# Squares that vanish on the high-spin state: the three half-filled orbitals of CrH(NO)⁺, taken as a quartet

CrH(NO)⁺, linear at the metal. It lies along z. Bond lengths in Å: Cr–H 1.65; N–O 1.17. We keep 3 electrons in 3 localized ROHF/def2-SVP orbitals of the quartet, and freeze the other 36. Half filled in the mean field: 1 = d(Cr), 2 = dxy(Cr), 3 = π*(N–O).

H = Σ h_pq E_pq + ½ Σ (pq|rs) (E_pq E_rs − δ_qr E_ps), where E_pq = a†_p↑ a_q↑ + a†_p↓ a_q↓. It is defined by these rounded integrals, in millihartree, with h_pq = h_qp and (pq|rs) = (qp|rs) = (rs|pq). Any others are zero.
h11 = −1819, h22 = −1828, h33 = −1261
(11|11) = 780, (11|22) = 753, (11|33) = 258, (22|22) = 814, (22|33) = 256, (33|33) = 553
(12|12) = 22, (13|13) = 3, (23|23) = 2

Proved bounds are rounded outwards. Means, estimates and other approximate numbers below are rounded one at a time, so a list of them can miss its exact total in the last digit, and one that shows as zero may just be small.

The determinant |↑↑↑⟩, with every spin up, is the only one with its spin, so it is an exact eigenstate. Its energy is E₀ = −1819 − 1828 − 1261 + 753 + 258 + 256 − 22 − 3 − 2 = −3668. Is it the lowest state of 3 electrons, and by how much? The aim is to decide that by writing H − E₀ as a sum of squares |A|² = A†A with nothing left over.

Diagonalizing in floating point finds no lower state, so try to prove that there is none.

## Which squares can appear

The squares must add up to zero in this state, so each A must annihilate it. Write E12 for E_pq with p = 1 and q = 2, n1 = E11 and T12 = E12 + E21. The state has no singlet pair to remove and no room to add one, so P_pp = a_p↓ a_p↑ and P_pq = a_q↓ a_p↑ + a_p↓ a_q↑ annihilate it, and so do their adjoints. No electron can move either, so E_pq − δ_pq annihilates it too. Operators that remove a triplet pair don't, so the repulsion of triplet pairs has to be disposed of in some other way. Between the pairs pq and rs it is (pr|qs) − (ps|qr), with the lower triangle
12: 731
13: 0, 255
23: 0, 0, 254

## Cancelling the triplet repulsion

Each electron has two partners, so for any symmetric matrix λ we may subtract λ(1) + λ(2) from the repulsion of every pair if we add 2 λ to h. With three orbitals, λ has just as many elements as the triplet matrix, and cancels it exactly. The diagonal needs λ_pp + λ_qq = (pp|qq) − (pq|pq), and the rest λ_pq = (pq|rr) − (pr|rq), where r is the third orbital:
λ11 = 366, λ22 = 365, λ33 = −111

What remains is H − E₀ = Σ M_xy P_x†P_y + f. Between the pairs pq and rs, M is half of (pr|qs) + (ps|qr) for the shifted repulsion:
P11: 48
P22: 22, 84
P33: 3, 2, 775
P12: 0, 0, 0, 22
P13: 0, 0, 0, 0, 3
P23: 0, 0, 0, 0, 0, 2
The one-electron part f vanishes in the high-spin state. With its highest level taken as zero, it is
f = 407 − 11 n2 − 396 n3

## Paying for the one-electron part

Let N_s = Σ |P_pp|² + ½ Σ_{p<q} |P_pq|² count the singlet pairs. It equals (3.75 − S(S + 1))/2 for total spin S, and so does the same sum for the adjoints. Call the margin of a matrix the largest γ for which its quadratic form is still a sum of squares after subtracting γ N_s. It is the lowest eigenvalue between normalized pairs, which we round down and check exactly. M has the margin 4, but f favours pairing the electrons in its lowest eigenvectors, and has to be paid for first.

The squares of the adjoints supply one-electron terms. For different p, q and r,
P_pp P_pp† − P_pp† P_pp = 1 − n_p
P_pq P_pq† − P_pq† P_pq = 2 − n_p − n_q
P_pq P_pp† − P_pp† P_pq = −E_pq
P_rq P_rp† − P_rp† P_rq = −E_pq
So look for a symmetric Q with Σ Q_xy (P_y P_x† − P_x† P_y) = f, up to a multiple of the fixed number of electrons. Then what remains is Σ Q_xy P_y P_x† + Σ (M − Q)_xy P_x†P_y. The simplest solution pays for each level with its own P_pp, and for each hop with the P_pp of the lower of its two orbitals:
Q(P22, P22) = 11, Q(P33, P33) = 396
Q has the margin 0 and M − Q has 4, so H − E₀ ≥ 4 N_s.

There are more unknowns than equations, so the other pairs can share the load. A numerical search for the largest total margin reaches about 4.0 (computed, not proved), and its rounded Q gains nothing over the simplest solution, so we keep the simplest one.

## Result

So it is proved that the multiplet with S = 3/2 is the only ground state of this Hamiltonian, as Hund's first rule would suggest, with the energy −3668 exactly, and that every other spin lies above it by at least the amount in the table. Only these orbitals take part, and they were optimized for one spin, so this doesn't settle the molecule's own spin.
The last column comes from diagonalizing in floating point, and isn't part of the proof.

| S | N_s | lower bound on its energy minus E₀ | computed |
| --- | --- | --- | --- |
| 1/2 | 1.5 | 6 | 7.5 |

# The same method for the three half-filled orbitals of CrH(NO)⁺ with its Cr–N bond stretched to 1.95 Å, taken as a quartet

CrH(NO)⁺, linear at the metal, with its Cr–N bond stretched from 1.69 to 1.95 Å. It lies along z. Bond lengths in Å: Cr–H 1.65; N–O 1.17. We keep 3 electrons in 3 localized ROHF/def2-SVP orbitals of the quartet, and freeze the other 36. Half filled in the mean field: 1 = d(Cr), 2 = dxy(Cr), 3 = π*(N–O).

H = Σ h_pq E_pq + ½ Σ (pq|rs) (E_pq E_rs − δ_qr E_ps), where E_pq = a†_p↑ a_q↑ + a†_p↓ a_q↓. It is defined by these rounded integrals, in millihartree, with h_pq = h_qp and (pq|rs) = (qp|rs) = (rs|pq). Any others are zero.
h11 = −1773, h22 = −1778, h33 = −1187
(11|11) = 777, (11|22) = 748, (11|33) = 237, (22|22) = 808, (22|33) = 235, (33|33) = 549
(12|12) = 23, (13|13) = 1, (23|23) = 1

The determinant |↑↑↑⟩, with every spin up, is the only one with its spin, so it is an exact eigenstate. Its energy is E₀ = −1773 − 1778 − 1187 + 748 + 237 + 235 − 23 − 1 − 1 = −3543. Is it the lowest state of 3 electrons, and by how much? The aim is to decide that by writing H − E₀ as a sum of squares |A|² = A†A with nothing left over.

Diagonalizing in floating point finds no lower state, so try to prove that there is none.

## Which squares can appear

The state has no singlet pair to remove and no room to add one, so P_pp = a_p↓ a_p↑ and P_pq = a_q↓ a_p↑ + a_p↓ a_q↑ annihilate it, and so do their adjoints. Operators that remove a triplet pair don't, so the repulsion of triplet pairs has to be disposed of in some other way. Between the pairs pq and rs it is (pr|qs) − (ps|qr), with the lower triangle
12: 725
13: 0, 236
23: 0, 0, 234

## Cancelling the triplet repulsion

Each electron has two partners, so for any symmetric matrix λ we may subtract λ(1) + λ(2) from the repulsion of every pair if we add 2 λ to h. The diagonal needs λ_pp + λ_qq = (pp|qq) − (pq|pq), and the rest λ_pq = (pq|rr) − (pr|rq), where r is the third orbital:
λ11 = 363.5, λ22 = 361.5, λ33 = −127.5

What remains is H − E₀ = Σ M_xy P_x†P_y + f. Between the pairs pq and rs, M is half of (pr|qs) + (ps|qr) for the shifted repulsion:
P11: 50
P22: 23, 85
P33: 1, 1, 804
P12: 0, 0, 0, 23
P13: 0, 0, 0, 0, 1
P23: 0, 0, 0, 0, 0, 1
The one-electron part f vanishes in the high-spin state. With its highest level taken as zero, it is
f = 405 − 9 n2 − 396 n3

## Paying for the one-electron part

Let N_s = Σ |P_pp|² + ½ Σ_{p<q} |P_pq|² count the singlet pairs. It equals (3.75 − S(S + 1))/2 for total spin S, and so does the same sum for the adjoints. M has the margin 2, but f favours pairing the electrons in its lowest eigenvectors, and has to be paid for first.

The simplest solution pays for each level with its own P_pp, and for each hop with the P_pp of the lower of its two orbitals:
Q(P22, P22) = 9, Q(P33, P33) = 396
Q has the margin 0 and M − Q has 2, so H − E₀ ≥ 2 N_s.

A numerical search for the largest total margin reaches about 2.0 (computed, not proved), and its rounded Q gains nothing over the simplest solution, so we keep the simplest one.

## Result

So it is proved that the multiplet with S = 3/2 is the only ground state of this Hamiltonian, as Hund's first rule would suggest, with the energy −3543 exactly, and that every other spin lies above it by at least the amount in the table. Only these orbitals take part, and they were optimized for one spin, so this doesn't settle the molecule's own spin.
The last column comes from diagonalizing in floating point, and isn't part of the proof.

| S | N_s | lower bound on its energy minus E₀ | computed |
| --- | --- | --- | --- |
| 1/2 | 1.5 | 3 | 3.0 |

# The same method for the three half-filled orbitals of Cr(CO)₃⁺ with its Cr–C6 bond stretched to 2.15 Å, taken as a quartet

Cr(CO)₃⁺, trigonal planar at the metal, with its Cr–C6 bond stretched from 1.89 to 2.15 Å. It lies in the yz plane. Bond lengths in Å: C4–O5 1.15. We keep 3 electrons in 3 localized ROHF/6-31G orbitals of the quartet, and freeze the other 62. Half filled in the mean field: 1 = dz²(Cr), 2 = dxz(Cr), 3 = dyz(Cr).

H = Σ h_pq E_pq + ½ Σ (pq|rs) (E_pq E_rs − δ_qr E_ps), where E_pq = a†_p↑ a_q↑ + a†_p↓ a_q↓. It is defined by these rounded integrals, in millihartree, with h_pq = h_qp and (pq|rs) = (qp|rs) = (rs|pq). Any others are zero.
h11 = −1729, h22 = −1864, h33 = −1696
(11|11) = 590, (11|22) = 620, (11|33) = 554, (22|22) = 752, (22|33) = 607, (33|33) = 582
(12|12) = 21, (13|13) = 16, (23|23) = 23

The determinant |↑↑↑⟩, with every spin up, is the only one with its spin, so it is an exact eigenstate. Its energy is E₀ = −1729 − 1864 − 1696 + 620 + 554 + 607 − 21 − 16 − 23 = −3568. Is it the lowest state of 3 electrons, and by how much? The aim is to decide that by writing H − E₀ as a sum of squares |A|² = A†A with nothing left over.

Diagonalizing in floating point finds no lower state, so try to prove that there is none.

## Which squares can appear

The state has no singlet pair to remove and no room to add one, so P_pp = a_p↓ a_p↑ and P_pq = a_q↓ a_p↑ + a_p↓ a_q↑ annihilate it, and so do their adjoints. Operators that remove a triplet pair don't, so the repulsion of triplet pairs has to be disposed of in some other way. Between the pairs pq and rs it is (pr|qs) − (ps|qr), with the lower triangle
12: 599
13: 0, 538
23: 0, 0, 584

## Cancelling the triplet repulsion

Each electron has two partners, so for any symmetric matrix λ we may subtract λ(1) + λ(2) from the repulsion of every pair if we add 2 λ to h. The diagonal needs λ_pp + λ_qq = (pp|qq) − (pq|pq), and the rest λ_pq = (pq|rr) − (pr|rq), where r is the third orbital:
λ11 = 276.5, λ22 = 322.5, λ33 = 261.5

What remains is H − E₀ = Σ M_xy P_x†P_y + f. Between the pairs pq and rs, M is half of (pr|qs) + (ps|qr) for the shifted repulsion:
P11: 37
P22: 21, 107
P33: 16, 23, 59
P12: 0, 0, 0, 21
P13: 0, 0, 0, 0, 16
P23: 0, 0, 0, 0, 0, 23
The one-electron part f vanishes in the high-spin state. With its highest level taken as zero, it is
f = 49 − 3 n1 − 46 n2

## Paying for the one-electron part

Let N_s = Σ |P_pp|² + ½ Σ_{p<q} |P_pq|² count the singlet pairs. It equals (3.75 − S(S + 1))/2 for total spin S, and so does the same sum for the adjoints. M has the margin 27.4, but f favours pairing the electrons in its lowest eigenvectors, and has to be paid for first.

The simplest solution pays for each level with its own P_pp, and for each hop with the P_pp of the lower of its two orbitals:
Q(P11, P11) = 3, Q(P22, P22) = 46
Q has the margin 0 and M − Q has 22.1, so H − E₀ ≥ 22.1 N_s.

A numerical search for the largest total margin reaches about 27.5 (computed, not proved), and its rounded Q is
Q(P11, P11) = 1, Q(P22, P22) = 44, Q(P12, P12) = 2, Q(P11, P22) = 7
Q has the margin −0.2 and M − Q has 27.5, so H − E₀ ≥ 27.3 N_s.

## Result

So it is proved that the multiplet with S = 3/2 is the only ground state of this Hamiltonian, as Hund's first rule would suggest, with the energy −3568 exactly, and that every other spin lies above it by at least the amount in the table. Only these orbitals take part, and they were optimized for one spin, so this doesn't settle the molecule's own spin.
The last column comes from diagonalizing in floating point, and isn't part of the proof.

| S | N_s | lower bound on its energy minus E₀ | computed |
| --- | --- | --- | --- |
| 1/2 | 1.5 | 40.95 | 48.1 |

# The same method for the three half-filled orbitals of Cr(CO)₃⁺ with its Cr–C6 bond stretched to 4.20 Å, taken as a quartet

Cr(CO)₃⁺, trigonal planar at the metal, with its Cr–C6 bond stretched from 1.89 to 4.20 Å. It lies in the yz plane. Bond lengths in Å: C4–O5 1.15. We keep 3 electrons in 3 localized ROHF/6-31G orbitals of the quartet, and freeze the other 62. Half filled in the mean field: 1 = dz²(Cr), 2 = dxz(Cr), 3 = dyz(Cr).

H = Σ h_pq E_pq + ½ Σ (pq|rs) (E_pq E_rs − δ_qr E_ps), where E_pq = a†_p↑ a_q↑ + a†_p↓ a_q↓. It is defined by these rounded integrals, in millihartree, with h_pq = h_qp and (pq|rs) = (qp|rs) = (rs|pq). Any others are zero.
h11 = −1883, h22 = −1941, h33 = −1818
(11|11) = 671, (11|22) = 669, (11|33) = 626, (22|22) = 763, (22|33) = 647, (33|33) = 648
(12|12) = 23, (13|13) = 16, (23|23) = 25

The determinant |↑↑↑⟩, with every spin up, is the only one with its spin, so it is an exact eigenstate. Its energy is E₀ = −1883 − 1941 − 1818 + 669 + 626 + 647 − 23 − 16 − 25 = −3764. Is it the lowest state of 3 electrons, and by how much? The aim is to decide that by writing H − E₀ as a sum of squares |A|² = A†A with nothing left over.

Diagonalizing in floating point finds no lower state, so try to prove that there is none.

## Which squares can appear

The state has no singlet pair to remove and no room to add one, so P_pp = a_p↓ a_p↑ and P_pq = a_q↓ a_p↑ + a_p↓ a_q↑ annihilate it, and so do their adjoints. Operators that remove a triplet pair don't, so the repulsion of triplet pairs has to be disposed of in some other way. Between the pairs pq and rs it is (pr|qs) − (ps|qr), with the lower triangle
12: 646
13: 0, 610
23: 0, 0, 622

## Cancelling the triplet repulsion

Each electron has two partners, so for any symmetric matrix λ we may subtract λ(1) + λ(2) from the repulsion of every pair if we add 2 λ to h. The diagonal needs λ_pp + λ_qq = (pp|qq) − (pq|pq), and the rest λ_pq = (pq|rr) − (pr|rq), where r is the third orbital:
λ11 = 317, λ22 = 329, λ33 = 293

What remains is H − E₀ = Σ M_xy P_x†P_y + f. Between the pairs pq and rs, M is half of (pr|qs) + (ps|qr) for the shifted repulsion:
P11: 37
P22: 23, 105
P33: 16, 25, 62
P12: 0, 0, 0, 23
P13: 0, 0, 0, 0, 16
P23: 0, 0, 0, 0, 0, 25
The one-electron part f vanishes in the high-spin state. With its highest level taken as zero, it is
f = 68 − 17 n1 − 51 n2

## Paying for the one-electron part

Let N_s = Σ |P_pp|² + ½ Σ_{p<q} |P_pq|² count the singlet pairs. It equals (3.75 − S(S + 1))/2 for total spin S, and so does the same sum for the adjoints. M has the margin 27.4, but f favours pairing the electrons in its lowest eigenvectors, and has to be paid for first.

The simplest solution pays for each level with its own P_pp, and for each hop with the P_pp of the lower of its two orbitals:
Q(P11, P11) = 17, Q(P22, P22) = 51
Q has the margin 0 and M − Q has 8.1, so H − E₀ ≥ 8.1 N_s.

A numerical search for the largest total margin reaches about 24.8 (computed, not proved), and its rounded Q is
Q(P11, P11) = 7, Q(P22, P22) = 41, Q(P33, P33) = 1, Q(P12, P12) = 11, Q(P11, P22) = 16, Q(P11, P33) = 3, Q(P22, P33) = 6
Q has the margin −0.3 and M − Q has 24, so H − E₀ ≥ 23.7 N_s.

## Result

So it is proved that the multiplet with S = 3/2 is the only ground state of this Hamiltonian, as Hund's first rule would suggest, with the energy −3764 exactly, and that every other spin lies above it by at least the amount in the table. Only these orbitals take part, and they were optimized for one spin, so this doesn't settle the molecule's own spin.
The last column comes from diagonalizing in floating point, and isn't part of the proof.

| S | N_s | lower bound on its energy minus E₀ | computed |
| --- | --- | --- | --- |
| 1/2 | 1.5 | 35.55 | 39.1 |

# The same method for the four half-filled orbitals of Fe(CO)Cl⁺ with its Fe–C bond stretched to 3.40 Å, taken as a quintet

Fe(CO)Cl⁺, linear at the metal, with its Fe–C bond stretched from 1.84 to 3.40 Å. It lies along z. Bond lengths in Å: C–O 1.15. We keep 4 electrons in 4 localized ROHF/def2-SVP orbitals of the quintet, and freeze the other 52. Half filled in the mean field: 1 = dz²(Fe), 2 = dyz(Fe), 3 = dxz(Fe), 4 = dx²−y²(Fe).

H = Σ h_pq E_pq + ½ Σ (pq|rs) (E_pq E_rs − δ_qr E_ps), where E_pq = a†_p↑ a_q↑ + a†_p↓ a_q↓. It is defined by these rounded integrals, in millihartree, with h_pq = h_qp and (pq|rs) = (qp|rs) = (rs|pq). Any others are zero.
h11 = −3425, h22 = −3452, h33 = −3452, h44 = −3402
(11|11) = 889, (11|22) = 855, (11|33) = 855, (11|44) = 829, (22|22) = 920, (22|33) = 849, (22|44) = 854, (33|33) = 920, (33|44) = 854, (44|44) = 932
(12|12) = 25, (13|13) = 25, (14|14) = 40, (23|23) = 36, (24|24) = 36, (34|34) = 36
(22|14) = 18, (33|14) = −18
(12|24) = −9, (13|34) = 9

The determinant |↑↑↑↑⟩, with every spin up, is the only one with its spin, so it is an exact eigenstate. Its energy is E₀ = −3425 − 3452 − 3452 − 3402 + 855 + 855 + 829 + 849 + 854 + 854 − 25 − 25 − 40 − 36 − 36 − 36 = −8833. Is it the lowest state of 4 electrons, and by how much? The aim is to decide that by writing H − E₀ as a sum of squares |A|² = A†A with nothing left over.

Diagonalizing in floating point finds no lower state, so try to prove that there is none.

## Which squares can appear

The state has no singlet pair to remove and no room to add one, so P_pp = a_p↓ a_p↑ and P_pq = a_q↓ a_p↑ + a_p↓ a_q↑ annihilate it, and so do their adjoints. Operators that remove a triplet pair don't, so the repulsion of triplet pairs has to be disposed of in some other way. Between the pairs pq and rs it is (pr|qs) − (ps|qr), with the lower triangle
12: 830
13: 0, 830
14: 0, 0, 789
23: 0, 0, 0, 813
24: −27, 0, 0, 0, 818
34: 0, 27, 0, 0, 0, 818

## Cancelling the triplet repulsion

Each electron has three partners, so for any symmetric matrix λ we may subtract λ(1) + λ(2) from the repulsion of every pair if we add 3 λ to h. The least-squares choice is λ = (v − tr v/6)/2, where v_pq = Σ_r ((pq|rr) − (pr|rq)) is the mean field. Rounded, it is
λ11 = 408, λ22 = 414, λ33 = 414, λ44 = 396

That leaves a much smaller triplet repulsion w,
12: 8
13: 0, 8
14: 0, 0, −15
23: 0, 0, 0, −15
24: −27, 0, 0, 0, 8
34: 0, 27, 0, 0, 0, 8
Take w_pq,rs to be antisymmetric in p, q and in r, s. Up to one-electron terms, this repulsion is ¼ Σ w_pq,rs (E_rp − δ_rp)†(E_qs − δ_qs), summed over all four indices, which is a quadratic form in operators that annihilate the state. Its lowest eigenvalue is at least −9.8, so it becomes a sum of squares when 9.8 Σ |E_pq − δ_pq|² is added. That sum is four times the number of singlet pairs, so 39.2 comes off the energy of every singlet pair. The one-electron terms, ¾ Σ w_pr,qr E_pq, are 0.75 n1 + 0.75 n2 + 0.75 n3 + 0.75 n4, and they join h.

What remains is H − E₀ ≥ Σ M_xy P_x†P_y + f. Between the pairs pq and rs, M is half of (pr|qs) + (ps|qr) for the shifted repulsion, less 39.2 on the diagonal for each P_pp and 19.6 for each P_pq, as those have the squared norm 2:
P11: 33.8
P22: 25, 52.8
P33: 25, 36, 52.8
P44: 40, 36, 36, 100.8
P12: 0, 0, 0, 0, 9.4
P13: 0, 0, 0, 0, 0, 9.4
P14: 0, −9, 9, 0, 0, 0, 12.9
P23: 0, 0, 0, 0, 0, 0, 0, 8.9
P24: 0, 0, 0, 0, 4.5, 0, 0, 0, 20.4
P34: 0, 0, 0, 0, 0, −4.5, 0, 0, 0, 20.4
The one-electron part f vanishes in the high-spin state. With its highest level taken as zero, it is
f = 31 − 9 n2 − 9 n3 − 13 n4

## Paying for the one-electron part

Let N_s = Σ |P_pp|² + ½ Σ_{p<q} |P_pq|² count the singlet pairs. It equals (6 − S(S + 1))/2 for total spin S, and so does the same sum for the adjoints. M has the margin 2.7, but f favours pairing the electrons in its lowest eigenvectors, and has to be paid for first.

The simplest solution pays for each level with its own P_pp, and for each hop with the P_pp of the lower of its two orbitals:
Q(P22, P22) = 9, Q(P33, P33) = 9, Q(P44, P44) = 13
Q has the margin 0 and M − Q has −3.4, so H − E₀ ≥ −3.4 N_s.

A numerical search for the largest total margin reaches about 2.7 (computed, not proved), and its rounded Q is
Q(P44, P44) = 1, Q(P23, P23) = 3, Q(P24, P24) = 6, Q(P34, P34) = 6
Q has the margin 0 and M − Q has 2.7, so H − E₀ ≥ 2.7 N_s.

## Result

So it is proved that the multiplet with S = 2 is the only ground state of this Hamiltonian, as Hund's first rule would suggest, with the energy −8833 exactly, and that every other spin lies above it by at least the amount in the table. Only these orbitals take part, and they were optimized for one spin, so this doesn't settle the molecule's own spin.
The last column comes from diagonalizing in floating point, and isn't part of the proof.

| S | N_s | lower bound on its energy minus E₀ | computed |
| --- | --- | --- | --- |
| 1 | 2 | 5.4 | 113.3 |
| 0 | 3 | 8.1 | 156.5 |

# The same method for one C–C σ bond and one C–O σ bond of glycolonitrile with its O–C2 bond stretched to 2.40 Å

Glycolonitrile (C₂H₃NO, SMILES OCC#N, with its heavy atoms numbered from the left), with its O–C2 bond stretched from 1.41 to 2.40 Å. Bond lengths in Å: C2–C3 1.45. We keep 4 electrons in 4 localized RHF/6-31G orbitals, and freeze the other 26. Filled in the mean field: 1 = σ(C2–C3), 2 = σ(O–C2). Empty: 3 = σ*(O–C2), 4 = σ*(C2–C3).

H = Σ h_pq E_pq + ½ Σ (pq|rs) (E_pq E_rs − δ_qr E_ps), where E_pq = a†_p↑ a_q↑ + a†_p↓ a_q↓. It is defined by these rounded integrals, in units of 10 millihartree, with h_pq = h_qp and (pq|rs) = (qp|rs) = (rs|pq). Any others are zero.
h11 = −220, h22 = −149, h33 = −144, h44 = −115, h12 = −3, h13 = 2, h14 = −6, h23 = 14, h24 = −4, h34 = 6
(11|11) = 71, (11|22) = 29, (11|33) = 39, (11|44) = 66, (22|22) = 49, (22|33) = 46, (22|44) = 31, (33|33) = 51, (33|44) = 42, (44|44) = 66
(12|12) = 1, (13|13) = 2, (14|14) = 15, (23|23) = 18, (24|24) = 1, (34|34) = 3
(11|13) = 1, (11|14) = −2, (11|23) = −12, (11|24) = 3, (22|12) = 1, (22|13) = −2, (22|14) = 5, (22|23) = 8, (22|34) = −2, (33|12) = 1, (33|13) = −1, (33|14) = 8, (33|23) = −2, (33|34) = −1, (44|13) = 1, (44|23) = −13, (44|24) = 2
(12|13) = −1, (12|14) = 1, (12|23) = −1, (12|24) = 1, (12|34) = −1, (13|14) = −1, (13|24) = −1, (13|34) = 2, (14|23) = −4, (14|24) = −1, (23|24) = −1, (23|34) = −1, (24|34) = −1

The determinant |↑↑↑↑⟩, with every spin up, is the only one with its spin, so it is an exact eigenstate. Its energy is E₀ = −220 − 149 − 144 − 115 + 29 + 39 + 66 + 46 + 31 + 42 − 1 − 2 − 15 − 18 − 1 − 3 = −415. Is it the lowest state of 4 electrons, and by how much? The aim is to decide that by writing H − E₀ as a sum of squares |A|² = A†A with nothing left over.

Let E be the lowest energy. Diagonalizing in floating point puts it below E₀, so first prove that.

## A trial state

H is small enough to diagonalize numerically, so we use the ground state and its energy to choose a short trial state, allowing up to seven configurations and 26 determinants in all. For an upper bound, mix these configurations, where |2200⟩ means a†_1↑ a†_1↓ a†_2↑ a†_2↓ acting on the vacuum, and so on:
φ1 = |2200⟩
φ2 = |2020⟩
The determinant |2200⟩ has the energy −2·220 − 2·149 + 71 + 49 + 4·29 − 2·1 = −504. By the Slater–Condon rules, the lower triangle of ⟨φi|H + 504|φj⟩ is
φ1: 0
φ2: 18, 50
Take ψ = 10 φ1 − 3 φ2. Then ⟨ψ|H + 504|ψ⟩ = −630 and ⟨ψ|ψ⟩ = 109, so E ≤ −504 − 630/109 ≤ −509.77.

That is at least 94.77 below E₀, so the high-spin state isn't the ground state, and something must be left over. The same squares will then bound how much lower the other spins can be.

## Which squares can appear

The state has no singlet pair to remove and no room to add one, so P_pp = a_p↓ a_p↑ and P_pq = a_q↓ a_p↑ + a_p↓ a_q↑ annihilate it, and so do their adjoints. Operators that remove a triplet pair don't, so the repulsion of triplet pairs has to be disposed of in some other way. Between the pairs pq and rs it is (pr|qs) − (ps|qr), with the lower triangle
12: 28
13: −11, 37
14: 2, 1, 51
23: 1, 1, 0, 28
24: −4, 3, 1, −1, 30
34: 3, −6, 1, −1, −12, 39

## Cancelling the triplet repulsion

Each electron has three partners, so for any symmetric matrix λ we may subtract λ(1) + λ(2) from the repulsion of every pair if we add 3 λ to h. The least-squares choice is λ = (v − tr v/6)/2, where v_pq = Σ_r ((pq|rr) − (pr|rq)) is the mean field. Rounded, it is
λ11 = 23, λ22 = 8, λ33 = 17, λ44 = 25, λ12 = 1, λ14 = 5, λ23 = −12, λ24 = 2

That leaves a much smaller triplet repulsion w,
12: −3
13: 1, −3
14: 0, 1, 3
23: 1, 0, 0, 3
24: 1, 3, 0, −1, −3
34: 3, −1, 1, 1, 0, −3
Up to one-electron terms, this repulsion is ¼ Σ w_pq,rs (E_rp − δ_rp)†(E_qs − δ_qs), summed over all four indices, which is a quadratic form in operators that annihilate the state. Its lowest eigenvalue is at least −2.42, so it becomes a sum of squares when 2.42 Σ |E_pq − δ_pq|² is added. That sum is four times the number of singlet pairs, so 9.68 comes off the energy of every singlet pair. The one-electron terms, ¾ Σ w_pr,qr E_pq, are −2.25 n1 − 2.25 n2 − 2.25 n3 − 2.25 n4 + 0.75 T23 − 0.75 T24, and they join h.

What remains is H − E₀ ≥ Σ M_xy P_x†P_y + f. Between the pairs pq and rs, M is half of (pr|qs) + (ps|qr) for the shifted repulsion, less 9.68 on the diagonal for each P_pp and 4.84 for each P_pq, as those have the squared norm 2:
P11: 15.32
P22: 1, 23.32
P33: 2, 18, 7.32
P44: 15, 1, 3, 6.32
P12: −1, 0, 0, −1, −5.34
P13: 1, −1, −1, 0, −0.5, −4.34
P14: −7, 1, 2, −5, 1, −0.5, 11.66
P23: −1, 20, 10, −1, −1.5, 0, −1, 14.66
P24: 1, −2, −1, 0, 0.5, −2.5, −1, −1.5, −5.34
P34: −1, −1, −1, 0, −2.5, 2.5, 0.5, −1.5, −1, −3.34
The one-electron part f vanishes in the high-spin state. With its highest level taken as zero, it is
f = 249 − 111 n1 − 85 n2 − 53 n3 + 2 T13 + 9 T14 − 21.25 T23 + 1.25 T24 + 6 T34

## Paying for the one-electron part

Let N_s = Σ |P_pp|² + ½ Σ_{p<q} |P_pq|² count the singlet pairs. It equals (6 − S(S + 1))/2 for total spin S, and so does the same sum for the adjoints. M has the margin −16.5, but f favours pairing the electrons in its lowest eigenvectors, and has to be paid for first.

The simplest solution pays for each level with its own P_pp, and for each hop with the P_pp of the lower of its two orbitals:
Q(P11, P11) = 111, Q(P22, P22) = 85, Q(P33, P33) = 53, Q(P11, P13) = −2, Q(P11, P14) = −9, Q(P22, P23) = 21.25, Q(P22, P24) = −1.25, Q(P33, P34) = −6
Q has the margin −9.59 and M − Q has −98.32, so H − E₀ ≥ −107.91 N_s.

A numerical search for the largest total margin reaches about −54.06 (computed, not proved), and its rounded Q is
Q(P11, P11) = 68.5, Q(P22, P22) = 32.7, Q(P33, P33) = 0.2, Q(P44, P44) = 1, Q(P12, P12) = 21.6, Q(P13, P13) = 22.3, Q(P14, P14) = 1.5, Q(P23, P23) = 33.3, Q(P24, P24) = 0.3, Q(P34, P34) = 0.1, Q(P11, P22) = 0.7, Q(P11, P33) = 1.5, Q(P11, P44) = 8.3, Q(P11, P12) = −1, Q(P11, P13) = 0.9, Q(P11, P14) = −8.4, Q(P11, P23) = −0.9, Q(P11, P24) = 0.7, Q(P11, P34) = −0.9, Q(P22, P44) = 0.1, Q(P22, P12) = 0.6, Q(P22, P13) = −1, Q(P22, P23) = 20.75, Q(P22, P24) = −1.75, Q(P22, P34) = −0.2, Q(P33, P44) = 0.2, Q(P33, P12) = 0.3, Q(P33, P13) = −1.3, Q(P33, P23) = 0.9, Q(P33, P34) = −0.1, Q(P44, P12) = −0.2, Q(P44, P13) = 0.2, Q(P44, P14) = −1, Q(P44, P24) = 0.1, Q(P12, P13) = −0.4, Q(P12, P14) = 0.6, Q(P12, P23) = −1.6, Q(P12, P24) = −0.2, Q(P12, P34) = −1.2, Q(P13, P14) = −3.3, Q(P13, P23) = 0.3, Q(P13, P24) = −1.2, Q(P13, P34) = 0.6, Q(P14, P24) = 0.1, Q(P23, P24) = −2.6, Q(P23, P34) = −0.2
Q has the margin −0.16 and M − Q has −54.17, so H − E₀ ≥ −54.33 N_s.

## Result

So it is proved that the ground state of this Hamiltonian lies between 94.77 and 162.99 below the high-spin state, and that each spin obeys the bound in the table.
The last column comes from diagonalizing in floating point, and isn't part of the proof.

| S | N_s | lower bound on its energy minus E₀ | computed |
| --- | --- | --- | --- |
| 1 | 2 | −108.66 | −87.84 |
| 0 | 3 | −162.99 | −96.55 |